A lower bound worked in full for HSiSi, (3e, 4o)

The model geometry is linear, with these bond lengths in Å: Si1–Si2 2.13; Si2–H 1.50. H is the Coulomb Hamiltonian of 3 electrons in the 4 natural orbitals of a ²B₁ CASSCF/def2-SVP solution, with 13 inner orbitals (9 a₁, 2 b₁, 2 b₂) kept full.

Orbitals (C2v labels; main atomic weights):
1 (b₂): π(Si1–Si2); Si2 3p 55%, Si1 3p 44%
2 (b₁): π(Si1–Si2); Si2 3p 59%, Si1 3p 40%
3 (b₂): π*(Si1–Si2); Si1 3p 55%, Si2 3p 45%
4 (b₁): π*(Si1–Si2); Si1 3p 58%, Si2 3p 41%

With E_pq = Σ_σ a†_pσ a_qσ, and leaving out the constant energy of the nuclei and inner orbitals, H = Σ h_pq E_pq + ½ Σ (pq|rs)(E_pq E_rs − δ_qr E_ps). The integrals below, rounded to whole millihartrees (mEh), define this finite model, whose lower bounds say nothing about the continuum. Those not related to them by permutation symmetry are zero.
h₁₁ = −853, h₂₂ = −856, h₃₃ = −683, h₄₄ = −682, h₁₃ = 15, h₂₄ = −8
(11|11) = 304, (22|22) = 308, (33|33) = 300, (44|44) = 304, (11|22) = 279, (11|33) = 292, (11|44) = 270, (22|33) = 269, (22|44) = 293, (33|44) = 275
(12|12) = 14, (13|13) = 81, (14|14) = 9, (23|23) = 9, (24|24) = 78, (34|34) = 13
(11|13) = −5, (11|24) = 4, (12|23) = −1, (12|34) = −12, (13|22) = −9, (13|24) = −62, (13|33) = 5, (13|44) = 8, (14|23) = −9, (14|34) = 1, (22|24) = 11, (24|33) = −4, (24|44) = −10

Enclose its lowest doublet energy E by a trial state and a certificate short enough to check.

Energy bounds are rounded outwards (lower ones down, upper ones up), and floors on eigenvalues and the certificate's constant are rounded down. Gaps come from the printed energies.

The determinant Φ with occupations |2100⟩ has E₀ = 2h₁₁ + h₂₂ + (11|11) + 2(11|22) − (12|12) = −1714. These orthogonal functions have its spin:
E₃₁²Φ/2, with coupling to Φ (13|13) = 81, lies −2h₁₁ + 2h₃₃ − (11|11) + (33|33) − 2(11|22) + 2(22|33) + (12|12) − (23|23) = 321 above it
E₃₁E₄₂Φ, with squared norm 2 and coupling to Φ 2(13|24) − (14|23) = −115
On Φ and these, H − E₀ has the lower triangle [0; 81, 321; −115, −112, 806]. The coefficients 1, −0.2, 0.11 give E ≤ −1714 − 30.1794/1.0642 ≤ −1742.35. Full CI, which is numerically exact, gives E ≤ −1743.372, so the correlation energy E₀ − E is 29.372 mEh.

On 3 electrons, H is a sum over pairs of K = (h + h′)/2 + v, where h and h′ act on the pair's two electrons and v is their repulsion. A doublet has on average 1.5 singlet and 1.5 triplet pairs. Each costs at least K's lowest eigenvalue for its spin (the D condition). The normalized pair 11 has 2×(−853)/2 + 304 = −549.0, and 12 has (−853 − 856)/2 + 279 ± 14. Here are K's blocks, as rounded lower triangles, each with a floor on its eigenvalues that was proved by exact elimination.
Singlet 11, 13, 22, 24, 33, 44: [−549.0; 3.5, −395.0; 14.0, −1.4, −548.0; 0, −21.0, 9.9, −398.0; 81.0, 17.7, 9.0, 0, −383.0; 9.0, 1.4, 78.0, −19.8, 13.0, −378.0] ≥ −588.9
Singlet 12, 14, 23, 34: [−561.5; 0, −488.5; −2.5, −74.0, −491.5; −71.0, 16.5, −8.0, −394.5] ≥ −588.0
Triplet 12, 14, 23, 34: [−589.5; 0, −506.5; 0.5, 50.0, −509.5; −53.0, 14.5, 8.0, −420.5] ≥ −605.0
Triplet 13, 24: [−557.0; −3.0, −554.0] ≥ −558.9
So E ≥ −1.5×588.9 − 1.5×605.0 ≥ −1790.9, a gap of 162% of the correlation energy.

Holes give the Q condition. The full shell has the Fock elements F₁₁ = −853 + 304 + 2×279 − 14 + 2×292 − 81 + 2×270 − 9 = 1029, F₂₂ = −856 + 308 + 2×279 − 14 + 2×269 − 9 + 2×293 − 78 = 1033, F₃₃ = −683 + 300 + 2×292 − 81 + 2×269 − 9 + 2×275 − 13 = 1186, F₄₄ = −682 + 304 + 2×270 − 9 + 2×293 − 78 + 2×275 − 13 = 1198, F₁₃ = 13 and F₂₄ = −7, and the energy tr(h + F) = 1372. Its 5 holes have −F for h and the same repulsion, and form 4 singlet and 6 triplet pairs.
Singlet 11, 13, 22, 24, 33, 44: [−210.5; −11.7, −180.8; 14.0, −1.4, −208.5; 0, −21.0, 18.0, −186.8; 81.0, 2.5, 9.0, 0, −293.0; 9.0, 1.4, 78.0, −11.7, 13.0, −295.0] ≥ −348.6
Singlet 12, 14, 23, 34: [−222.5; 5.8, −277.8; −13.3, −74.0, −276.8; −71.0, 5.8, −2.3, −308.0] ≥ −351.6
Triplet 12, 14, 23, 34: [−250.5; 5.8, −295.8; 11.3, 50.0, −294.8; −53.0, 3.8, 2.3, −334.0] ≥ −360.5
Triplet 13, 24: [−342.8; −3.0, −342.8] ≥ −345.8
So E ≥ 1372 − 4×351.6 − 6×360.5 = −2197.4, a gap of 1546%.

Subtracting squares first does better. Let γ_pq = ⟨E_pq⟩ and Γ_pq,rs = Σ_στ ⟨a†_pσ a†_qτ a_sτ a_rσ⟩ = Γ_qp,sr = Γ_rs,pq in a real state, so that ⟨H⟩ = Σ h_pq γ_pq + ½ Σ (pr|qs) Γ_pq,rs. ‖B‖² is ⟨B†B⟩ summed over any spin components, P†_pq = a†_p↑a†_q↓ + a†_q↑a†_p↓ (one term if p = q), and σ_pq = a†_p σ a_q with Pauli's matrices.
s₁ = ‖E₁₃ − 0.74E₂₄ + 0.3E₃₁ − 0.27E₄₂‖² = 0.09γ₁₁ + 0.0729γ₂₂ + γ₃₃ + 0.5476γ₄₄ + 1.09Γ₁₃,₃₁ + 0.6205Γ₂₄,₄₂ + 0.6Γ₁₁,₃₃ − 0.984Γ₁₂,₃₄ − 1.642Γ₁₄,₃₂ + 0.3996Γ₂₂,₄₄
s₂ = ‖P†₂₂ + 0.98P†₁₁ + 0.13P†₃₃ + 0.13P†₄₄‖² = 1.9942 − 0.9604γ₁₁ − γ₂₂ − 0.0169γ₃₃ − 0.0169γ₄₄ + 0.4802Γ₁₁,₁₁ + 0.5Γ₂₂,₂₂ + 0.00845Γ₃₃,₃₃ + 0.00845Γ₄₄,₄₄ + 0.98Γ₁₁,₂₂ + 0.1274Γ₁₁,₃₃ + 0.1274Γ₁₁,₄₄ + 0.13Γ₂₂,₃₃ + 0.13Γ₂₂,₄₄ + 0.0169Γ₃₃,₄₄
s₃ = ‖E₂₄ + 0.19E₄₂ − 0.15E₃₁ + 0.11E₂₂‖² = 0.0225γ₁₁ + 0.0482γ₂₂ + γ₄₄ + 0.22γ₂₄ + 0.0225Γ₁₃,₃₁ + 0.0121Γ₂₂,₂₂ + 1.0361Γ₂₄,₄₂ − 0.033Γ₁₂,₃₂ − 0.3Γ₁₂,₃₄ − 0.057Γ₁₄,₃₂ + 0.2618Γ₂₂,₂₄ + 0.38Γ₂₂,₄₄
s₄ = ‖σ₄₄ + 0.69σ₃₃ + 0.46σ₂₄‖² = 1.4283γ₃₃ + 3.6348γ₄₄ − 0.4232Γ₂₄,₂₄ − 0.2116Γ₂₄,₄₂ − 1.4283Γ₃₃,₃₃ − 1.38Γ₃₄,₃₄ − 2.76Γ₃₄,₄₃ − 3Γ₄₄,₄₄ − 1.2696Γ₂₃,₃₄ − 0.6348Γ₂₃,₄₃ − 2.76Γ₂₄,₄₄

In ⟨H⟩ − 90.5s₁ − 11.3s₂ − 30.6s₃ − 5.6s₄, these coefficients change:
constant: −1.9942×11.3 ≥ −22.54
γ₁₁: −853 − 0.09×90.5 + 0.9604×11.3 − 0.0225×30.6 ≈ −850.98
γ₂₂: −856 − 0.0729×90.5 + 11.3 − 0.0482×30.6 ≈ −852.77
γ₃₃: −683 − 90.5 + 0.0169×11.3 − 1.4283×5.6 ≈ −781.31
γ₄₄: −682 − 0.5476×90.5 + 0.0169×11.3 − 30.6 − 3.6348×5.6 ≈ −782.32
γ₂₄: −16 − 0.22×30.6 ≈ −22.73
Γ₁₁,₁₁: 152 − 0.4802×11.3 ≈ 146.57
Γ₁₃,₃₁: 81 − 1.09×90.5 − 0.0225×30.6 ≈ −18.33
Γ₂₂,₂₂: 154 − 0.5×11.3 − 0.0121×30.6 ≈ 147.98
Γ₂₄,₂₄: 293 + 0.4232×5.6 ≈ 295.37
Γ₂₄,₄₂: 78 − 0.6205×90.5 − 1.0361×30.6 + 0.2116×5.6 ≈ −8.67
Γ₃₃,₃₃: 150 − 0.00845×11.3 + 1.4283×5.6 ≈ 157.9
Γ₃₄,₃₄: 275 + 1.38×5.6 ≈ 282.73
Γ₃₄,₄₃: 13 + 2.76×5.6 ≈ 28.46
Γ₄₄,₄₄: 152 − 0.00845×11.3 + 3×5.6 ≈ 168.7
Γ₁₁,₂₂: 14 − 0.98×11.3 ≈ 2.93
Γ₁₁,₃₃: 81 − 0.6×90.5 − 0.1274×11.3 ≈ 25.26
Γ₁₁,₄₄: 9 − 0.1274×11.3 ≈ 7.56
Γ₁₂,₃₂: −18 + 0.033×30.6 ≈ −16.99
Γ₁₂,₃₄: −124 + 0.984×90.5 + 0.3×30.6 ≈ −25.77
Γ₁₄,₃₂: −124 + 1.642×90.5 + 0.057×30.6 ≈ 26.35
Γ₂₂,₂₄: 22 − 0.2618×30.6 ≈ 13.99
Γ₂₂,₃₃: 9 − 0.13×11.3 ≈ 7.53
Γ₂₂,₄₄: 78 − 0.3996×90.5 − 0.13×11.3 − 0.38×30.6 ≈ 28.74
Γ₂₃,₃₄: 1.2696×5.6 ≈ 7.11
Γ₂₃,₄₃: −8 + 0.6348×5.6 ≈ −4.45
Γ₂₄,₄₄: −20 + 2.76×5.6 ≈ −4.54
Γ₃₃,₄₄: 13 − 0.0169×11.3 ≈ 12.81
Sharing each, unrounded, among its equal moments gives new integrals, and a new K.
Singlet 11, 13, 22, 24, 33, 44: [−557.83; 3.54, −542.48; 2.93, −1.41, −556.81; 0, −21.00, 1.85, −530.85; 25.26, 17.68, 7.53, 0, −465.50; 7.56, 1.41, 28.74, −11.25, 12.81, −444.91] ≥ −564.57
Singlet 12, 14, 23, 34: [−558.88; −1.68, −537.65; −2.00, 1.17, −539.04; −21.88, 16.50, −4.35, −470.63] ≥ −564.58
Triplet 12, 14, 23, 34: [−586.88; −1.68, −555.65; 0.00, −25.17, −557.04; −3.88, 14.50, 11.46, −527.54] ≥ −587.17
Triplet 13, 24: [−505.81; −3.00, −513.50] ≥ −514.54
So E ≥ −22.54 − 1.5×564.58 − 1.5×587.17 ≥ −1750.17, a gap of 23%, and with the short trial state −1750.17 ≤ E ≤ −1742.35.

What each square buys, with the weights optimized afresh each time:
square | E ≥ with those up to it | E ≥ with all but it
s₁ | −1761.5 | −1785.5
s₂ | −1755.4 | −1759.5
s₃ | −1752.2 | −1753.9
s₄ | −1750.2 | −1752.2

A semidefinite program over all squares of aa, a†a† and a†a (DQG) certifies −1747.89 (a gap of 15%, in 0.05 s). Adding T1 and T2′, the sums of two squares of cubic operators whose three-electron terms cancel, gives −1745.256 (a gap of 6.4%, in 0.09 s).